Kambe's coupling scheme for a Heisenberg magnet on two triangles that share a side

Site i has spin sᵢ and spin vector Sᵢ (ħ = 1). Find the lowest eigenvalue E₀, and the fields h at which the magnetization jumps when −hΣᵢ Sᵢᶻ is added, for
  (a) H = 3S₁·S₂ + S₁·S₃ + S₁·S₄ + S₂·S₃ + S₂·S₄, with spin 1/2 on sites 1 and 2; 5/2 on sites 3 and 4
  (b) H = 5S₁·S₂ + 2S₁·S₃ + 2S₁·S₄ + 2S₂·S₃ + 2S₂·S₄, with all spins 3/2
  (c) H = 5S₁·S₂ + 3S₁·S₃ + 3S₁·S₄ + 3S₂·S₃ + 3S₂·S₄, with spin 5/2 on sites 1 and 2; 1/2 on sites 3 and 4
  (d) H = 2S₁·S₂ + 3S₁·S₃ + 3S₁·S₄ + 3S₂·S₃ + 3S₂·S₄, with all spins 1/2

(a) Let A = S₁ + S₂, B = S₃ + S₄, S = A + B. Then
  H = 3S₁·S₂ + A·B = A² − (1/2)B² + (1/2)S² − 9/4.
These squares commute, a group of spin p has the square p(p + 1), and only the triangle rule ties their spins. For each spin of each group, keep the least sum of the terms within it, with the spins of its two parts that reach it:
  For A, spin 0 gives 0; 1 gives 2
  For B, spin 0 gives 0; 1 gives −1; 2 gives −3; 3 gives −6; 4 gives −10; 5 gives −15
  For S, spin 0 from (0, 0) gives 0; 1 from (0, 1) gives −1 + 1 = 0; 2 from (1, 3) gives 2 − 6 + 3 = −1; 3 from (1, 4) gives 2 − 10 + 6 = −2; 4 from (1, 5) gives 2 − 15 + 10 = −3; 5 from (0, 5) gives −15 + 15 = 0; 6 from (1, 5) gives 2 − 15 + 21 = 8

So E₀ = −3 − 9/4 = −21/4, at total spin 4. Minimizing each square separately would give −69/4, 229% too low. The slopes of the lower convex hull of the last line are the fields: the magnetization jumps to 5 at h = 3 and to 6 at h = 8.

(b) With the same groups,
  H = 5S₁·S₂ + 2A·B = (3/2)A² − B² + S² − 75/4.
The least partial sums are
  For A, spin 0 gives 0; 1 gives 3; 2 gives 9; 3 gives 18
  For B, spin 0 gives 0; 1 gives −2; 2 gives −6; 3 gives −12
  For S, spin 0 from (0, 0) gives 0; 1 from (1, 2) gives 3 − 6 + 2 = −1; 2 from (1, 3) gives 3 − 12 + 6 = −3; 3 from (0, 3) gives −12 + 12 = 0; 4 from (1, 3) gives 3 − 12 + 20 = 11; 5 from (2, 3) gives 9 − 12 + 30 = 27; 6 from (3, 3) gives 18 − 12 + 42 = 48

So E₀ = −3 − 75/4 = −87/4, at total spin 2. Minimizing each square separately would give −123/4, 41% too low. The magnetization jumps to 3 at h = 3, to 4 at h = 11, to 5 at h = 16 and to 6 at h = 21.

(c) With the same groups,
  H = 5S₁·S₂ + 3A·B = A² − (3/2)B² + (3/2)S² − 175/4.
The least partial sums are
  For A, spin 0 gives 0; 1 gives 2; 2 gives 6; 3 gives 12; 4 gives 20; 5 gives 30
  For B, spin 0 gives 0; 1 gives −3
  For S, spin 0 from (1, 1) gives 2 − 3 = −1; 1 from (0, 1) gives −3 + 3 = 0; 2 from (1, 1) gives 2 − 3 + 9 = 8; 3 from (2, 1) gives 6 − 3 + 18 = 21; 4 from (3, 1) gives 12 − 3 + 30 = 39; 5 from (4, 1) gives 20 − 3 + 45 = 62; 6 from (5, 1) gives 30 − 3 + 63 = 90

So E₀ = −1 − 175/4 = −179/4, at total spin 0. Minimizing each square separately would give −187/4, 4.5% too low. The magnetization jumps to 1 at h = 1, to 2 at h = 8, to 3 at h = 13, to 4 at h = 18, to 5 at h = 23 and to 6 at h = 28.

(d) With the same groups,
  H = 2S₁·S₂ + 3A·B = −(1/2)A² − (3/2)B² + (3/2)S² − 3/2.
The least partial sums are
  For A, spin 0 gives 0; 1 gives −1
  For B, spin 0 gives 0; 1 gives −3
  For S, spin 0 from (1, 1) gives −1 − 3 = −4; 1 from (1, 1) gives −1 − 3 + 3 = −1; 2 from (1, 1) gives −1 − 3 + 9 = 5

So E₀ = −4 − 3/2 = −11/2, at total spin 0. Every square is at its own optimum. The magnetization jumps to 1 at h = 3 and to 2 at h = 6.